Effective mass along ∇z from the ground state's density, in a tetragonal lattice with space group P4₁

In the infinite continuum, H = −∇² + (∇²√ρ)/√ρ has ground state √ρ, where

ρ = 1 − 0.35 C₁ − 0.3 C₂
C₁ = sin x sin z − sin y cos z
C₂ = sin(x + y) sin z + sin(x − y) cos z

The coordinates are the phases of the reciprocal basis vectors, in which ∇² = ∂x² + ∂y² + 0.75∂z². For small k along ∇z the lowest band is φ|k|². Bound φ = m/m*, which is also a mean-field condensate's superfluid fraction at this density.

Bounds are rounded outwards (lower ones down, upper ones up). Percentages come from the printed numbers.

For periodic u, the state √ρ exp(iκ(z + u)) has energy κ²J, where J = ⟨ρ|∇(z + u)|²⟩ is a mean over the cell. The best u is exact to order κ², so φ = min J/0.75. Subdividing the cell proves 0.24 ≤ ρ ≤ 1.76, so φ ≥ 0.24. By Cauchy–Schwarz, any conserved current also gives a lower bound. A uniform one gives φ ≥ 1/⟨1/ρ⟩ ≥ 0.86, and straight streamlines (Leggett) the mean of each line's harmonic mean, φ ≥ 0.88. At fixed z, ρ averages to 1, so no u(z) improves on φ ≤ 1.

Any u has a residual r = ∇·ρ∇(z + u), and correcting it would lower J by exactly ⟨r (−∇·ρ∇)⁻¹ r⟩. Replacing ρ there by its extremes puts the minimum between J − R/0.24 and J − R/1.76, where R = ⟨r (−∇²)⁻¹ r⟩. These twelve waves are needed, with −∇²f = tf:

wave | t | mean square
f₁ = sin x cos z + sin y sin z | 1.75 | 1/2
f₂ = sin(x + y) cos z − sin(x − y) sin z | 2.75 | 1/2
f₃ = cos x + cos y | 1 | 1
f₄ = cos x cos 2z − cos y cos 2z | 4 | 1/2
f₅ = cos x sin 2z − cos y sin 2z | 4 | 1/2
f₆ = cos(2x − y) + cos(x + 2y) | 5 | 1
f₇ = sin x sin y cos 2z | 5 | 1/8
f₈ = cos 2x cos 2z − cos 2y cos 2z | 7 | 1/2
f₉ = cos 2x sin 2z − cos 2y sin 2z | 7 | 1/2
f₁₀ = cos(2x + y) sin 2z − cos(x − 2y) sin 2z | 8 | 1/2
f₁₁ = cos(2x − y) cos 2z − cos(x + 2y) cos 2z | 8 | 1/2
f₁₂ = sin 2x sin 2y sin 2z | 11 | 1/8

∇z·∇C₁ = 0.75 f₁ and ∇z·∇C₂ = 0.75 f₂. So u = 0 has r = −0.2625 f₁ − 0.225 f₂ and R = 0.2625²×(1/2)/1.75 + 0.225²×(1/2)/2.75 ≈ 0.02889, giving 0.839 ≤ φ ≤ 0.979, which gains nothing from below. Next vary u in f₁ and f₂.

−∇·(C₁∇f₁) = −(5/2) f₇ − (7/8) f₉
−∇·(C₂∇f₁) = −(3/8) f₄ − (3/8) f₅ − (1/2) f₆ − (7/8) f₁₀ − (7/8) f₁₁
−∇·(C₁∇f₂) = −(1/4) f₃ − (5/8) f₄ − (5/8) f₅ + (3/4) f₆ − (9/8) f₁₀ − (9/8) f₁₁
−∇·(C₂∇f₂) = −(7/4) f₈ + (11/4) f₁₂

With coefficients c₁ and c₂, J = 0.75 + 0.2625 c₁ + 0.225 c₂ + 0.875 c₁² + 1.375 c₂². Near its minimum, u = −0.15 f₁ − 0.08 f₂ has J ≈ 0.72111 and
r = −0.005 f₂ + 0.007 f₃ + 0.034375 f₄ + 0.034375 f₅ + 0.0015 f₆ + 0.13125 f₇ + 0.042 f₈ + 0.0459375 f₉ + 0.070875 f₁₀ + 0.070875 f₁₁ − 0.066 f₁₂.
Then R ≈ 0.00173 (its largest parts being 25% from f₇, 18% from f₁₀ and 18% from f₁₁), so 0.9518 ≤ φ ≤ 0.9602. The best u has the symmetry of ∇z·∇ρ, and all such waves up to a cutoff give:

symmetrized waves in u | J/0.75 ≤ | φ ≥ | φ ≤ | width/(1 − φ) | time
6 with t ≤ 2.75 | 0.9615 | 0.9518 | 0.9602 | 20% | 0.8 ms
15 with t ≤ 5 | 0.9604 | 0.9544 | 0.9596 | 13% | 0.7 ms
35 with t ≤ 9.75 | 0.9590 | 0.9578 | 0.9589 | 2.7% | 1 ms
84 with t ≤ 16.75 | 0.95870 | 0.95851 | 0.95867 | 0.39% | 6 ms
198 with t ≤ 29 | 0.958642 | 0.958622 | 0.958640 | 0.044% | 8 ms
438 with t ≤ 51.75 | 0.9586356 | 0.9586343 | 0.9586355 | 0.0029% | 27 ms

So 1.0431493 ≤ m*/m ≤ 1.0431507. Second order in ρ − 1 gives 1 − 0.02889/0.75, which is provably too high, by about 6.9% of 1 − φ. Along ∇x, φ lies in [0.9635, 0.9636], so that direction is lighter.

Changing the modulation gives:

ρ | second order | certified φ
1 − 0.175 C₁ − 0.15 C₂ | 0.9904 | [0.9902, 0.9903]
1 − 0.3 C₂ | 0.9877 | [0.9874, 0.9875]
1 − 0.35 C₁ | 0.9738 | [0.9729, 0.9730]